Ground-state phase diagram of the 4-state Potts model on the fcc lattice

The infinite fcc lattice consists of the integer points (x, y, z) with x + y + z even, with metric R² = x² + y² + z². Each site has one of 4 colours s, and H = Σ J δ(sᵢ, sⱼ), counting each pair once, with couplings labelled by symmetry class.

class | R² | example | pairs per site
1 | 2 | (0,0,0) to (1,1,0) | 6
4 | 8 | (0,0,0) to (2,2,0) | 6

Bound the ground-state energy per site, E₀, for all real J₁ and J₄.

With spatial averages P = ⟨δ(sᵢ, sⱼ)⟩, the energy per site is E = 6J₁P₁ + 6J₄P₄. An inequality that holds in every state of a small cluster can be averaged over all the cluster's symmetry images. That makes it a linear constraint on these moments in any configuration, periodic or not. Below, a, b, c, … are the values on a cluster's sites, in order, and brackets give the classes of their pairs.

On the straight row a (0,0,0), b (1,1,0), c (2,2,0) [ab, bc in class 1; ac in 4], weights 1, −1, 1 give ⟨Σ N²⟩ = 3 − 4P₁ + 2P₄ ≥ 1, or L₁ = 1 − 2P₁ + P₄ ≥ 0. Here N is the total weight of the sites of one colour, and 4 integers with a given sum have the least Σ N² when as equal as possible.
On the centred triangle a (0,1,−1), b (−1,−1,0), c (0,0,0), d (1,0,1) [ac, bc, cd in 1; ab, ad, bd in a further class 3, with R² = 6], weights 1, 1, −1, 1 give ⟨Σ N²⟩ = 4 − 6P₁ + 6P₃ ≥ 1+1, or 1 − 3P₁ + 3P₃ ≥ 0. On a (2,0,0), b (1,1,0), c (0,2,0), d (0,0,2) [ab, bc in 1; bd in 3; ac, ad, cd in 4], weights 1, −1, 1, 1 give ⟨Σ N²⟩ = 4 − 4P₁ + 6P₄ − 2P₃ ≥ 1+1, or 1 − 2P₁ + 3P₄ − P₃ ≥ 0. Adding these two with weights 1 and 3 cancels P₃ and leaves L₂ = 4 − 9P₁ + 9P₄ ≥ 0.
On the centred triangle a (0,1,−1), b (−1,−1,0), c (0,0,0), d (1,0,1) [ac, bc, cd in 1; ab, ad, bd in 3], weights 1, 1, −1, 1 give ⟨Σ N²⟩ = 4 − 6P₁ + 6P₃ ≥ 1+1, or 1 − 3P₁ + 3P₃ ≥ 0. On a (0,0,0), b (1,1,0), c (2,2,0), d (2,0,2), e (0,2,2) [ab, bc in 1; bd, be in 3; ac, ad, ae, cd, ce, de in 4], weights 1, −1, 1, 1, 1 give ⟨Σ N²⟩ = 5 − 4P₁ + 12P₄ − 4P₃ ≥ 1+1+1, or 1 − 2P₁ + 6P₄ − 2P₃ ≥ 0. Adding these two with weights 2 and 3 cancels P₃ and leaves L₃ = 5 − 12P₁ + 18P₄ ≥ 0.
On (0,0,0), (2,2,2) [in a further class 6, with R² = 12], unit weights give ⟨Σ N²⟩ = 2 + 2P₆ ≥ 1+1, or P₆ ≥ 0. On the regular octahedron a (1,0,−1), b (1,−1,0), c (0,0,0), d (2,0,0), e (1,1,0), f (1,0,1) [ab, ac, ad, ae, bc, bd, bf, ce, cf, de, df, ef in 1; af, be, cd in a further class 2, with R² = 4], unit weights give ⟨Σ N²⟩ = 6 + 24P₁ + 6P₂ ≥ 4+4+1+1, or −2 + 12P₁ + 3P₂ ≥ 0. On a (0,0,0), b (2,0,0), c (0,2,0), d (2,2,0), e (0,0,2), f (2,0,2), g (0,2,2) [ab, ac, ae, bd, bf, cd, cg, ef, eg in 2; ad, af, ag, bc, be, ce, df, dg, fg in 4; bg, cf, de in 6], weights 2, −1, −1, 1, −1, 1, 1 give ⟨Σ N²⟩ = 10 + 24P₄ − 24P₂ − 6P₆ ≥ 1+1, or 4 + 12P₄ − 12P₂ − 3P₆ ≥ 0. Adding these three with weights 3, 4 and 1 cancels P₂ and P₆ and leaves −4 + 48P₁ + 12P₄ ≥ 0, or L₄ = −1 + 12P₁ + 3P₄ ≥ 0.

These, with the obvious P₁ ≥ 0, P₄ ≥ 0 and 1 − P₄ ≥ 0, enclose a polygon with 7 vertices. As E is linear, its least value at a vertex bounds E₀ from below.

vertex | k with Lₖ = 0 | P₁ | P₄ | E
I | 1 | 1 | 1 | 6J₁ + 6J₄
II | – | 0 | 1 | 6J₄
III | 4 | 0 | 1/3 | 2J₄
IV | 4 | 1/12 | 0 | J₁/2
V | 3 | 5/12 | 0 | 5J₁/2
VI | 1, 2 | 5/9 | 1/9 | (10J₁ + 2J₄)/3
VII | 2, 3 | 1/2 | 1/18 | (9J₁ + J₄)/3

Periodic structures realize these:
I: colour 1 everywhere.
II: colour 1 at (0,0,0); colour 2 at (1,1,0); colour 3 at (0,1,1); otherwise colour 4, with periods (2,0,0), (0,2,0), (0,0,2) (4-site cell).
III: colour 1 where 2x + z ≡ 0 mod 4; colour 2 for 3; colour 3 for 1; otherwise colour 4 (4-site cell).
IV: colour 1 where 2y − z ≡ 0, 3 mod 8; colour 2 for 1, 6; colour 3 for 4, 7; otherwise colour 4 (8-site cell).
V: colour 1 at (0,0,0), (1,3,0), (1,0,1), (0,3,1); colour 2 at (1,1,0), (0,2,0), (0,1,1), (1,2,1); colour 3 at (0,0,2), (1,1,2), (1,0,3), (0,1,3); otherwise colour 4, with periods (2,0,0), (0,4,0), (0,0,4) (16-site cell).

No structure was found for VI or VII, so the bounds do not meet everywhere. At J₁ = −3, J₄ = 4, for example, VII and V give −23/3 ≤ E₀ ≤ −15/2, a gap of 0.53% of the range of the realized vertices' energies, −15/2 to 24. A realized vertex is a ground state wherever no adjacent vertex (in brackets) is lower:
I: J₁ ≤ 0 (II), J₁ + 2J₄ ≤ 0 (VI).
II: J₁ ≥ 0 (I), J₄ ≤ 0 (III).
III: J₄ ≥ 0 (II), J₁ ≥ 4J₄ (IV).
IV: 4J₄ ≥ J₁ (III), J₁ ≥ 0 (V).
V: J₁ ≤ 0 (IV), 3J₁ + 2J₄ ≥ 0 (VII).

The last table starts from the box in which each moment has its own range, and admits the Lₖ by cluster size. It counts the region's vertices and those that a structure realizes. The searches whose results were kept took 0.3 s.

inequalities | vertices | realized | relative area
none | 4 | 2 | 1.37
up to 3 sites | 4 | 2 | 1.024
up to 4 sites | 5 | 2 | 1.020
up to 5 sites | 6 | 3 | 1.019
up to 7 sites | 7 | 5 | 1.00